Certified correlations of a spin-½ Heisenberg strip with five sites, one triangle and one pendant spin per cell

Each cell n ∈ ℤ has spins aₙ, bₙ, cₙ, dₙ and fₙ of length ½ (ħ = 1), and

H = Σₙ [aₙ·bₙ + aₙ·cₙ + bₙ·cₙ + cₙ·dₙ + cₙ·aₙ₊₁ + dₙ·fₙ].

Bound the mean of O = cₙ·dₙ, averaged over n, in every ground state, and then other correlations.

Bounds, including those on probabilities, are rounded outwards (lower ones down, upper ones up). Widths and probabilities come from the printed bounds.

The spectrum of O runs from −0.75 to 0.25. A matrix-product state of bond dimension χ = 48 has energy at most U = −2.0807 per cell. A ground state of H is a trial state for H + tΣₙO, so if that operator's energy is at least L(t), then t⟨O⟩ ≥ L(t) − U.

For t = 0.5, that operator is the sum of the translates of

K = 0.6 a₁·b₁ + 0.4 a₂·b₂ + a₁·c₁ + b₁·c₁ + 1.5 c₁·d₁ + c₁·a₂ + d₁·f₁.

The sectors of K begin at −2.292 for total spin ½, −2.005 for 3/2, −1.302 for 5/2 and 1.625 for 7/2. So ⟨O⟩ ≥ (−2.292 + 2.0807)/0.5 ≥ −0.423.

For t = −0.5, take

K = 0.65 a₁·b₁ + 0.35 a₂·b₂ + a₁·c₁ + b₁·c₁ + 0.5 c₁·d₁ + c₁·a₂ + d₁·f₁.

The sectors of K begin at −2.0424 for total spin ½, −1.791 for 3/2, −0.869 for 5/2 and 1.375 for 7/2. So ⟨O⟩ ≤ (−2.043 + 2.0807)/(−0.5) ≤ −0.075.

Averaged over translations, any state's density matrix on the consecutive sites a₁, b₁, c₁, d₁, f₁, a₂, b₂, c₂, d₂, f₂, a₃ (written a₁…a₃) has equal marginals on its first and last six spins. Minimizing the energy over all such matrices, at round values of t picked with hindsight from the optimization below, gives:

t | L(t) | ⟨O⟩
−1 | −1.988 | ≤ −0.092
−0.5 | −2.015 | ≤ −0.131
−0.2 | −2.0600 | ≤ −0.103
0.2 | −2.1623 | ≥ −0.408
0.5 | −2.272 | ≥ −0.383
1 | −2.514 | ≥ −0.434

With t optimized for each side, and shown rounded, the interval closes as follows. Each row rests on separate certificates, which are not printed. Widths are fractions of the operator's spectral range.

best cluster tried of each length, by L(0) | L(0) | best t (lower, upper) | ⟨O⟩ | width | time
a₁…a₂ | −2.367 | 1.916, −1.917 | −0.621 to 0.121 | 74% | 0.04 s
a₁…b₂ | −2.130 | 0.569, −0.61 | −0.420 to −0.080 | 34% | 0.05 s
a₁…c₂ | −2.129 | 0.56, −0.61 | −0.415 to −0.081 | 33% | 0.09 s
d₁…b₃ | −2.127 | 0.546, −0.60 | −0.408 to −0.081 | 33% | 0.2 s
a₁…f₂ | −2.127 | 0.545, −0.60 | −0.408 to −0.081 | 33% | 0.4 s
a₁…a₃ | −2.105 | 0.393, −0.412 | −0.379 to −0.135 | 24% | 2 s

Without any U, a₁…a₃ allows −0.75 to 0.25; with U = −1.12499 (χ = 1), −0.75 to 0.25; with U = −1.808 (χ = 2), −0.669 to 0.127; with U = −2.052 (χ = 4), −0.438 to −0.079.

The same method bounds other means. The last two columns, from the density matrix that gives L(0) and from the trial state, are uncertified.

operator | spectral range | proved on a₁…a₃ | width | at L(0) | trial state
aₙ·bₙ | 1 | −0.513 to −0.276 | 24% | −0.391 | −0.384
aₙ·cₙ | 1 | −0.131 to 0.144 | 28% | 0.032 | 0.022
bₙ·cₙ | 1 | −0.422 to −0.185 | 24% | −0.319 | −0.304
cₙ·dₙ | 1 | −0.379 to −0.135 | 24% | −0.255 | −0.263
cₙ·aₙ₊₁ | 1 | −0.580 to −0.402 | 18% | −0.498 | −0.482
dₙ·fₙ | 1 | −0.728 to −0.585 | 14% | −0.674 | −0.669
fₙ·aₙ₊₁ | 1 | −0.294 to −0.070 | 22% | −0.180 | −0.177
bₙ·dₙ | 1 | 0.007 to 0.172 | 17% | 0.100 | 0.096
cₙ·fₙ | 1 | 0.113 to 0.230 | 12% | 0.183 | 0.186

These averages over n have consequences. The spins aₙ and bₙ are entangled for at least some n, as −0.276 < −0.25, the limit for separable states, and form a singlet with mean probability 52.6 to 76.3%. The spins cₙ and aₙ₊₁ are entangled for at least some n, as −0.402 < −0.25, and form a singlet with mean probability 65.2 to 83.0%. The spins dₙ and fₙ are entangled for at least some n, as −0.585 < −0.25, and form a singlet with mean probability 83.5 to 97.8%. The sign of ⟨aₙ·cₙ⟩ stays open.